Bazley's bounds for two electrons on a 4-sphere

Two electrons on the surface of a 4-sphere in ℝ⁵ have H = −½(∇₁² + ∇₂²) + V, with V = 2/r along the chord r, for unit radius. For a radius of 2 bohr the energy is E/4 hartree. E is the lowest level of symmetry ³D°, whose states are functions of r times (x₁y₂ − x₂y₁)(z₁ + z₂) + (x₁z₂ − x₂z₁)(y₁ + y₂).

Bounds are rounded outwards (lower ones down, upper ones up). Gaps and other percentages come from the printed numbers.

Write the state as f(r) times the free state with orbital momenta 1 and 2. On f, H = 7 + K + V, and means ⟨…⟩ have the weight r⁵(4 − r²)³ on [0, 2]. Here Krᵏ = ¼k(k + 12) rᵏ − k(k + 4) rᵏ⁻², so Kr² = −12 + 7r² and Kr⁴ = −32r² + 16r⁴. ⟨Krᵏ⟩ = 0 and ⟨r⟩ = 1280/1001 give ⟨r⁻¹⟩ = 64/77, ⟨r²⟩ = 12/7, ⟨r³⟩ = 1024/429, ⟨r⁴⟩ = 24/7, ⟨r⁵⟩ = 12288/2431, ⟨r⁶⟩ = 160/21, ⟨r⁷⟩ = 49152/4199, ⟨r⁸⟩ = 128/7 and ⟨r⁹⟩ = 65536/2261.

K has eigenfunctions f₀ = 1, f₁ = 1 − (7/12)r² and f₂ = 1 − (4/3)r² + (3/8)r⁴, at 0, 7 and 16, and ⟨f₁²⟩ = ⟨1 − (7/6)r² + (49/144)r⁴⟩ = 1 − 2 + 7/6 = 1/6 and ⟨f₂²⟩ = ⟨1 − (8/3)r² + (91/36)r⁴ − r⁶ + (9/64)r⁸⟩ = 1 − 32/7 + 26/3 − 160/21 + 18/7 = 1/21. If P projects on the first n, Schwarz's inequality gives Bazley's V ≥ P(PV⁻¹P)⁻¹P. K plus this smaller operator is an n × n matrix with all other levels untouched, so its levels are lower bounds. V⁻¹ = r/2 needs
⟨f₀|r|f₀⟩ = ⟨r⟩ = 1280/1001
⟨f₀|r|f₁⟩ = ⟨r − (7/12)r³⟩ = 1280/1001 − 1792/1287 = −1024/9009
⟨f₁|r|f₁⟩ = ⟨r − (7/6)r³ + (49/144)r⁵⟩ = 1280/1001 − 3584/1287 + 12544/7293 = 32768/153153
⟨f₀|r|f₂⟩ = ⟨r − (4/3)r³ + (3/8)r⁵⟩ = 1280/1001 − 4096/1287 + 4608/2431 = −1280/153153
⟨f₁|r|f₂⟩ = ⟨r − (23/12)r³ + (83/72)r⁵ − (7/32)r⁷⟩ = 1280/1001 − 5888/1287 + 42496/7293 − 10752/4199 = −5120/171171
⟨f₂|r|f₂⟩ = ⟨r − (8/3)r³ + (91/36)r⁵ − r⁷ + (9/64)r⁹⟩ = 1280/1001 − 8192/1287 + 7168/561 − 49152/4199 + 9216/2261 = 177920/2909907.
Normalized, V⁻¹ ≈ [[0.6394, −0.1392, −0.01915], [−0.1392, 0.6419, −0.1679], [−0.01915, −0.1679, 0.6420]], which is inverted before rounding.
n = 1 gives the level 2/(1280/1001) ≈ 1.564 < 7, so E − 7 ≥ 1.564.
For n = 2, inverting and adding K gives [[1.642, 0.356], [0.356, 8.635]], with lowest eigenvalue 5.1385 − √(3.4965² + 0.356²) ≈ 1.624 < 16, so E − 7 ≥ 1.623.
For n = 3, inverting and adding K gives [[1.6556, 0.3993, 0.1538], [0.3993, 8.7686, 0.4744], [0.1538, 0.4744, 17.6863]], with lowest eigenvalue 1.632 < 27, so E − 7 ≥ 1.632.

From above, ⟨1/r − (7/12)r⟩ = 64/77 − 320/429 = 256/3003 and ⟨1/r − (7/6)r + (49/144)r³⟩ = 64/77 − 640/429 + 3136/3861 = 4096/27027 give the Ritz matrix [[1.662, 0.418], [0.418, 8.819]], with lowest eigenvalue 5.2405 − √(3.5785² + 0.418²) ≈ 1.638. Here are the bounds on E − 7, with gaps relative to V's shift of this level, about 1.64.
n | lower | upper | gap
1 | 1.564 | 1.663 | 6.0%
2 | 1.623 | 1.639 | 0.98%
4 | 1.6345 | 1.6362 | 0.10%
8 | 1.63593 | 1.63607 | 0.0085%
16 | 1.6360501 | 1.6360572 | 0.00043%
32 | 1.63605666 | 1.63605697 | 1.9×10⁻⁵%
The last step divides the gap by 0.00043/(1.9×10⁻⁵) ≈ 23 ≈ 2^4.5, and 98% of the rest is the lower bound's, measured from the middle of the final enclosure. Even functions miss the cusp f′(0)/f(0) = 2/5. Inner projections and Rayleigh–Ritz on 6 powers of r, odd ones included (20 ms), give 1.63605696490 ≤ E − 7 ≤ 1.63605696519. Altogether 8.63605696490 ≤ E ≤ 8.63605696519.